Local-energy lower bounds in the Pᵉ sector of charges −3, −1, +4 with masses 1, 1, 6

Particles 1, 2 and 3 have charges −3, −1, +4 and masses 1, 1, 6, and move in continuous space. With ħ = 1,
H = p₁²/2 + p₂²/2 + p₃²/12 − 12/r₁ − 4/r₂ + 3/r₁₂,
where r₁ and r₂ are measured from particle 3 and p₃ = −p₁ − p₂.
The Pᵉ sector has L = 1 and even parity. It has no s orbitals, so its continuum starts at E∞ = −108/7, the 2p energy of the pair (1, 3), whose reduced mass is 6/7. Bound the bottom E₁ of its spectrum from below without knowing any higher level, with gaps relative to the binding energy B = E∞ − E₁.

Bounds and the final range are rounded outwards (lower ends down, upper ends up). Gaps come from the printed numbers.

Barta's inequality. Every function of the sector with L_z = 1 is A times a function of r₁, r₂, r₁₂, with wⱼ = xⱼ + iyⱼ and A = w₁z₂ − z₁w₂. Take φ = N exp(−S) with N = A, which needn't be normalizable. Writing ψ = φf gives ⟨H⟩ = ∫ |φ|² Σᵢ|∇ᵢf|²/(2mᵢ) + ⟨Hφ/φ⟩, so E₁ is at least the infimum of the local energy Hφ/φ = V + Σᵢ(ΔᵢS − |∇ᵢS|² + 2∇ᵢS·∇ᵢN/N)/(2mᵢ), as the kinetic energy annihilates N. The poles of the potential V cancel if S's slope in each distance is exactly that pair's reduced mass times its attraction, divided by 1 plus the order of N's zero where that pair meets, here (6/7) × 12/2, (6/7) × 4/2 and −0.5 × 3/2. That gives S₀ = (36/7)r₁ + (12/7)r₂ − 0.75r₁₂ and, with θᵢ the angle at particle i,
Hφ/φ = −1983/112 + (27/7) cos θ₁ + (9/7) cos θ₂ − (72/49) cos θ₃.
This is least on a straight line, since a stationary triangle would need all three cosines' coefficients to share a strict sign. With particle 1, 2 or 3 in the middle it is −17049/784, −13017/784 or −8697/784, so E₁ ≥ −17049/784. Dropping the repulsion and p₃² gives −20, which is better. From above, 140 Hylleraas terms give E₁ ≤ −15.542442, which sets the scale B ≈ 0.1139.

Cubic corrections. Take S = S₀ + P/(ℓ² + r₁² + r₂²) with ℓ = 0.7, where the cubic P leaves those slopes unchanged wherever two particles meet. Hφ/φ is concave in P, so the best P solves a convex problem. Its terms were dropped one at a time, always the one least missed on a sample of triangles. The table admits them in the reverse order, and gives the best bound so far:
term added | E₁ ≥ | gap/B
r₂(r₁² − r₁₂²) | −17049/784 | 54
r₂² | −19.53 | 35
r₁³ | −19.38 | 34
[r₁r₂(r₁ + r₂ − r₁₂) + r₁₂(r₁² + r₂²)/2] | −17.92 | 21
r₁(r₂² − r₁₂²) | −17.38 | 16
r₁₂³ | −17.12 | 14
r₂³ | −16.543 | 8.8
r₁² | −15.969 | 3.7
r₁₂² | −15.872 | 2.9
r₁₂(r₁² − r₂²) | −15.866 | 2.8
With all the terms, ℓ = 0.3 gives −15.906, ℓ = 2 gives −16.344 and ℓ = 5 gives −17.62.

Certificates. Clearing denominators turns Hφ/φ − E into a polynomial of degree 11, and its Bernstein coefficients are checked to be nonnegative on boxes of size and shape that cover all triangles, however large. With P's coefficients rounded, which can cost a little,
P = 0.19r₂² − 0.65r₂(r₁² − r₁₂²) proves E₁ ≥ −19.53;
P = 0.4r₂² − 1.1r₁³ − 0.44r₁(r₂² − r₁₂²) − 0.32r₂(r₁² − r₁₂²) + 0.66[r₁r₂(r₁ + r₂ − r₁₂) + r₁₂(r₁² + r₂²)/2] proves E₁ ≥ −17.42;
P = 1.19r₁² + 0.974r₂² − 1.14r₁³ − 0.934r₂³ − 0.489r₁₂³ − 0.48r₁(r₂² − r₁₂²) − 0.998r₂(r₁² − r₁₂²) + 0.707[r₁r₂(r₁ + r₂ − r₁₂) + r₁₂(r₁² + r₂²)/2] proves E₁ ≥ −15.97. On a few triangles, the local energy of S₀ compares as follows with that for the last P, whose three parts use the unrounded slopes:
r₁, r₂, r₁₂ | Hφ/φ for S₀ | S's three slopes | V | terms linear in S | quadratic term | Hφ/φ
0.2, 0.4, 0.2 | −21.75 | 5.48, 2.07, −0.527 | −55.000 | 65.696 | −23.942 | −13.246
0.2, 1, 1.2 | −11.09 | 5.25, 1.64, −0.267 | −61.50 | 63.43 | −14.47 | −12.54
0.4, 0.2, 0.2 | −16.60 | 5.48, 1.99, −0.588 | −35.00 | 42.81 | −19.92 | −12.11
0.4, 0.6, 0.8 | −13.56 | 5.26, 2.05, −0.413 | −32.92 | 34.97 | −16.05 | −14.00
0.6, 0.8, 1 | −14.36 | 4.90, 1.72, −0.267 | −22.00 | 21.37 | −14.66 | −15.29
0.8, 1, 0.2 | −21.75 | 4.80, 1.31, −0.511 | −4.00 | 6.90 | −17.53 | −14.63
1, 0.4, 0.8 | −15.49 | 4.43, 1.89, −0.389 | −18.250 | 18.397 | −13.235 | −13.088
1.2, 1.6, 2 | −14.36 | 4.47, 1.40, −0.109 | −11.0000 | 9.5256 | −12.3833 | −13.8577

What holds the cubic bound down at ℓ = 0.7. The dual optimum (uncertified) is a distribution over the triangles where Hφ/φ is least. Each row merges nearby triangles and shows the heaviest:
weight | r₁, r₂, r₁₂
46% | 0.42, 1.47, 1.61
44% | infinitely large, as 0.06 : 0.98 : 1.00
5% | 0.501, 0.501, ≈ 0 (flat)
2% | ≈ 0, 1.28, 1.28 (flat)
2% | infinitely large, as 1.00 : 1.00 : ≈ 0 (flat)
1% | all others

Higher degrees. Take S = S₀ + P/(ℓ² + r₁² + r₂²)ⁿ, with P of degree 2n + 1 and ℓ from a coarse scan:
n | coefficients | ℓ | E₁ ≥ | gap/B | seconds
1 | 10 | 0.7 | −15.866 | 2.8 | 1
2 | 40 | 0.7 | −15.55018 | 0.068 | 10
3 | 98 | 1 | −15.543289 | 0.0074 | 100
So −15.543289 ≤ E₁ ≤ −15.542442. The binding energy lies between 0.113870 and 0.114718.